The monomer–dimer gas on a three-dimensional net with coordination 3, 4, 5 and 6

The infinite net has sites A to E in each cell (r₁,r₂,r₃). The bonds are A–B(0,1,0), A–C, A–C(−1,0,0), A–D, A–E(0,0,−1), A–E(−1,0,−1), B–D, B–D(−1,0,0), C–D(0,1,0), C–E, D–E, D–E(−1,0,0) and their translates, where a bare letter means cell 0. Dimers cover bonds, no two sharing a site, with activity z = 1. Bound the pressure p = lim (ln Z)/N per site.

Bounds are rounded outwards (lower ones down, upper ones up). Gaps and percentages come from the printed numbers.

By Heilmann–Lieb the matching polynomial's roots are real, with squares x ≤ 4(6 − 1) = 20. So p is the mean of g(x) = ½ ln(1 + x), whose derivatives alternate in sign. By Godsil, ⟨xᵏ⟩ counts closed walks of length 2k on the tree of self-avoiding paths.

From A, the paths of 1, 2, … steps number 6, 21, 89, 330, 1252, and the closed walks of 2, 4, … steps 6, 6² + 2 + 2×3 + 5 + 2×4 = 57, 6³ + 2×6×21 + 2² + 2×3² + 5² + 2×4² + 89 = 636, then 7711 and 98340.
From B, the paths of 1, 2, … steps number 3, 15, 55, 225, 860, and the closed walks of 2, 4, … steps 3, 3² + 3×5 = 24, 3³ + 2×3×15 + 3×5² + 55 = 247, then 2856 and 35321.
From C, the paths of 1, 2, … steps number 4, 19, 73, 278, 1070, and the closed walks of 2, 4, … steps 4, 4² + 3×5 + 4 = 35, 4³ + 2×4×19 + 3×5² + 4² + 73 = 380, then 4553 and 57724.
From D, the paths of 1, 2, … steps number 6, 20, 86, 320, 1224, and the closed walks of 2, 4, … steps 6, 6² + 5 + 2×2 + 3 + 2×4 = 56, 6³ + 2×6×20 + 5² + 2×2² + 3² + 2×4² + 86 = 616, then 7392 and 93580.
From E, the paths of 1, 2, … steps number 5, 23, 81, 319, 1230, and the closed walks of 2, 4, … steps 5, 5² + 4×5 + 3 = 48, 5³ + 2×5×23 + 4×5² + 3² + 81 = 545, then 6692 and 86079.
With seven rings of 4 bonds per cell, the mean first departs from that on the tree of all non-reversing paths at k = 4: 5852 − 8×7/5 = 29204/5.

For k = 0, 1, …, the moments mₖ = ⟨xᵏ⟩ begin 1, 24/5, 44, 2424/5, 29204/5, 371044/5, 4883464/5, 65909308/5. The means of (20 − x)xᵏ begin 76/5, 52, 1976/5, 19276/5, 213036/5, 2537416/5.

A Gauss, Radau or Lobatto rule replaces the spectrum by a few weighted nodes with the same moments up to order K, fixing none, one or both ends of x's range as nodes. The others are the roots of a polynomial that is orthogonal under the weight which vanishes at those ends. The rule integrates a Hermite interpolant of g, whose remainder has one sign, so rules with a node at 0 give lower bounds and the others upper bounds.
K = 1: Lobatto gives (19/25) g(0) + (6/25) g(20), so p ≥ 0.365.
   Gauss gives g(24/5), so p ≤ 0.879.
K = 2: Radau gives (131/275) g(0) + (144/275) g(55/6), so p ≥ 0.607.
   Radau gives 0.9168 g(65/19) + (131/1575) g(20) ≈ 0.681 + 0.127, so p ≤ 0.808.
K = 3: Lobatto gives (397/950) g(0) + (325/589) g(38/5) + (47/1550) g(20) ≈ 0 + 0.5937 + 0.0462, so p ≥ 0.639.
   Gauss, from the roots of 131x² − 1710x + 2444, gives 0.6764 g(1.634) + 0.3236 g(11.42) ≈ 0.328 + 0.408, so p ≤ 0.736.
K = 4: Radau, from the roots of 611x² − 10476x + 34319, gives 0.31814 g(0) + 0.46652 g(4.411) + 0.21534 g(12.74) ≈ 0 + 0.3938 + 0.2821, so p ≥ 0.675.
   Radau, from the roots of 5161x² − 59451x + 69199, gives 0.62066 g(1.3138) + 0.367783 g(10.2055) + 0.01156 g(20) ≈ 0.2603 + 0.4444 + 0.0176, so p ≤ 0.723.
K = 5: Lobatto, from the roots of 69199x² − 1081249x + 3087185, gives 0.29230 g(0) + 0.44813 g(3.760) + 0.25524 g(11.865) + 0.0043274 g(20) ≈ 0 + 0.3496 + 0.3260 + 0.0066, so p ≥ 0.682.
   Gauss, from the roots of 54591x³ − 1148045x² + 5834229x − 3956036, gives 0.5001 g(0.7989) + 0.3462 g(6.708) + 0.1537 g(13.52) ≈ 0.1468 + 0.3535 + 0.2056, so p ≤ 0.706.
K = 6: Radau, from the roots of 989009x³ − 24747909x² + 173407235x − 293486630, gives 0.2404 g(0) + 0.3808 g(2.488) + 0.2643 g(8.494) + 0.1145 g(14.04) ≈ 0 + 0.238 + 0.297 + 0.155, so p ≥ 0.690.
   Radau, from the roots of 11279818x³ − 220535083x² + 1013365685x − 593783235, gives 0.4684 g(0.6843) + 0.34455 g(5.9604) + 0.18543 g(12.907) + 0.001626 g(20) ≈ 0.1221 + 0.3343 + 0.2441 + 0.0025, so p ≤ 0.703.

Gaps are relative to the last row's midpoint, p ≈ 0.696, and some odd K are skipped.
K | p ≥ | p ≤ | gap/p
6 | 0.690 | 0.703 | 1.9%
7 | 0.6920 | 0.6987 | 0.96%
8 | 0.6942 | 0.6979 | 0.53%
10 | 0.6953 | 0.6965 | 0.17%
12 | 0.69565 | 0.69600 | 0.050%
These rules and 12 exact moments took 3 s. The Mayer series begins 12/5 − 11 + 404/5 − 7301/10 ≈ −657.9, with growing terms. Over a range of z, K = 8 gives:
z | p ≥ | p ≤
1/4 | 0.328972 | 0.329021
1/2 | 0.49308 | 0.49366
1 | 0.6942 | 0.6979
2 | 0.925 | 0.939
4 | 1.176 | 1.213
10 | 1.527 | 1.616

The covered share of the sites is ρ = ⟨zx/(1 + zx)⟩. Its derivatives in x alternate too, and the rules without the top node are Padé approximants. These are the first few.
ρ ≤ 24z/(5 + 24z) ≤ 0.8276
ρ ≥ 144z/(30 + 275z) ≥ 0.4721
ρ ≤ (3144z + 12220z²)/(655 + 8550z + 12220z²) ≤ 0.7172
ρ ≥ (14664z + 117004z²)/(3055 + 52380z + 171595z²) ≥ 0.5799
ρ ≤ (1310184z + 15543060z² + 19780180z³)/(272955 + 5740225z + 29171145z² + 19780180z³) ≤ 0.6665
K = 12 gives 0.6337 ≤ ρ ≤ 0.6360. The Bethe approximation, which ignores rings, gives p ≈ 0.69502, and that lies 0.091% of p below the lower bound.